The ground-state spin of Cu₈Ni₃Cr₂ as a 13-site fragment of the kagome lattice

Sites 1, 2, 3, 5, 6, 7, 10, 11 are Cu²⁺ (s = 1/2); sites 4, 8, 9 are Ni²⁺ (s = 1); sites 12, 13 are Cr³⁺ (s = 3/2). H = Σ J Sᵢ·Sⱼ over 18 bonds (model values, cm⁻¹):
J = 40 on 1–4, 2–4, 7–8, 9–10
J = −20 on 1–2, 3–6, 3–7, 5–10, 5–11, 6–7, 10–11
J = 12 on 4–8, 4–9, 8–9, 8–12, 9–13
J = −10 on 7–12, 10–13
Without diagonalizing, which total spin from 0 to 10 has the least energy E(S)? M is the total Sᶻ.

Bounds are rounded outwards (lower ones down, upper ones up). Differences and the percentage come from the printed bounds.

Lieb–Mattis fails on the loop 4–8–9–4, with its 3 antiferromagnetic bonds. A best collinear state turns 3, 4, 6, 7, 9, 12 down and frustrates 4–9, for an energy −202 + 2×12 = −178 and |M| = 0. Others tie with it at |M| = 4.

S(A) sums the spins on the sites A, and a ⊗ b → c gives the sizes of two spins and of their sum. In a coupled state Sᵢ acts as gᵢS(A) (projection theorem), with g = 1 at first. Joining A to B adds the energy K times the product S(A)·S(B), where K = Σ J gᵢgⱼ over the bonds between them:
  Align S(1,2) to 1: g = 1/2, inner bonds −20×0.25 = −5.
  Align S(3,6) to 1: g = 1/2, inner bonds −20×0.25 = −5.
  Align S(5,11) to 1: g = 1/2, inner bonds −20×0.25 = −5.
  Align S(7,12) to 2: g = 1/4 for s = 1/2 and 3/4 for s = 3/2, inner bonds −10×0.75 = −7.5.
  Align S(10,13) to 2: g = 1/4 for s = 1/2 and 3/4 for s = 3/2, inner bonds −10×0.75 = −7.5.
  S(7,12) with S₈, 2 ⊗ 1 → 1: product (2 − 6 − 2)/2 = −3, K = 40×(1/4) + 12×(3/4) = 19, energy −57; g scales by (6 − 3)/2 = 3/2 and −1/2.
  S₉ with S(10,13), 1 ⊗ 2 → 1: product (2 − 2 − 6)/2 = −3, K = 40×(1/4) + 12×(3/4) = 19, energy −57; g scales by (2 − 3)/2 = −1/2 and 3/2.
  S(3,6) with S(7,8,12), 1 ⊗ 1 → 2: product (6 − 2 − 2)/2 = 1, K = −2×20×(3/8)×(1/2) = −7.5, energy −7.5; g scales by 1/2 and 1/2.
  S(1,2) with S₄, 1 ⊗ 1 → 0: product (0 − 2 − 2)/2 = −2, K = 2×40×(1/2) = 40, energy −80.
  S(3,6,7,8,12) with S(5,11), 2 ⊗ 1 → 1: product (2 − 6 − 2)/2 = −3, K = 0, energy 0; g scales by (6 − 3)/2 = 3/2 and −1/2.
  S(3,5,6,7,8,11,12) with S(9,10,13), 1 ⊗ 1 → 0: product (0 − 2 − 2)/2 = −2, K = −2×20×(−1/4)×(3/8) + 12×(−1/2)×(−3/8) = 6, energy −12.
So min E ≤ −3×5 − 3×7.5 − 2×57 − 80 − 12 = −243.5, with S = 0. A matrix-product state certifies E(0) ≤ −254.73. Any sector with a lower bound above that is out.

Split H − 24M into solvable pieces, whose minima add up to a lower bound. M′ is a piece's own M:
  −20 S₁·S₂ is least at 1/2 ⊗ 1/2 → 1: 20×(−0.25) = −5
  −20 S₃·S₆ is least at 1/2 ⊗ 1/2 → 1: 20×(−0.25) = −5; likewise S₅·S₁₁
  −20 S₃·S₇ is least at 1/2 ⊗ 1/2 → 1: 20×(−0.25) = −5; likewise S₅·S₁₀, S₆·S₇ and S₁₀·S₁₁
  28 S₇·S₈ is least at 1/2 ⊗ 1 → 1/2: 28×(−1) = −28; likewise S₉·S₁₀
  −10 S₇·S₁₂ is least at 1/2 ⊗ 3/2 → 2: 10×(−0.75) = −7.5; likewise S₁₀·S₁₃
  40 S₄·S(1,2) − 24M′ is least at 1 ⊗ 1 → 0: 40×(−2) − 24×0 = −80
  12 S₈·S(7,12) − 24M′ is least at 1 ⊗ 2 → 1: 12×(−3) − 24×1 = −60; likewise S₉·S(10,13)
  6 S(4,8,9)² is least at spin 0: 6×0 = 0
Bonds in several pieces get their full J: 28 + 12 = 40 on 7–8 (and bonds equivalent by symmetry). The pieces' fields total 24 on 1, 2, 4, 7, 8, 9, 10, 12, 13; 0 on 3, 5, 6, 11. The field missing on single spins costs at most 4×24×(1/2) = 48. Subtract the squares' s(s+1) terms, 36. The sum is −5 − 2×5 − 4×5 − 2×28 − 2×7.5 − 80 − 2×60 − 48 − 36 = −390, so at M = S, E(S) ≥ −390 + 24S. That reaches −254.73 at S ≈ 5.64, and excludes S ≥ 6.

A moment bound minimizes ⟨H⟩ requiring only ⟨O†O⟩ ≥ 0 for spin polynomials O of a given degree (at degree 3, scalars and vectors on connected sites), and that S² acts as S(S+1) in the moments used. Optimality adds two facts about a sector's lowest state: ⟨[H, Sᵢ·Sⱼ×Sₖ]⟩ = 0, and ⟨[O, [H, O]]⟩ ≥ 0 for O = Σ c Sᵢ·Sⱼ. Certified bounds on E(S) (costs are for S = 0), with a dash where one wasn't run:
S | multiplets | degree 1 (27 moments, <0.1 s) ≥ | degree 2 (575, 0.5 s) ≥ | + optimality (575, 0.9 s) ≥ | + degree 3 (1346, 3 s) ≥ | trial ≤
0 | 1151 | −432.57 | −255.61 | −255.29 | −254.77 | −254.73
1 | 3027 | −435.28 | −255.30 | −254.96 | −254.33 | −254.25
2 | 3865 | −436.17 | −254.46 | – | – | –
3 | 3599 | −435.98 | −252.94 | – | – | –
4 | 2643 | −434.43 | −250.23 | – | – | –
5 | 1558 | −430.48 | −232.93 | – | – | –
The spins not listed are already excluded.

Degree 1 removes none; degree 2 removes S = 2 to 5; optimality removes none; degree 3 removes S = 1. E(0) is enclosed to 0.04 cm⁻¹ (0.016% of 254.73). So the ground state has S = 0. The lowest level of another spin lies between −254.46 + 254.73 = 0.27 and −254.25 + 254.77 = 0.52 cm⁻¹ higher.

Uncertified, symmetrized ⟨Sᵢ·Sⱼ⟩ at S = 0 in the last relaxation (trial state in brackets), for one bond of each symmetry class: 0.25 (0.25) on 1–2, −0.98 (−0.98) on 1–4, 0.25 (0.25) on 3–6, 0.20 (0.20) on 3–7, −0.22 (−0.22) on 4–8, −0.85 (−0.85) on 7–8, 0.71 (0.71) on 7–12, −0.81 (−0.81) on 8–9, −1.97 (−1.97) on 8–12.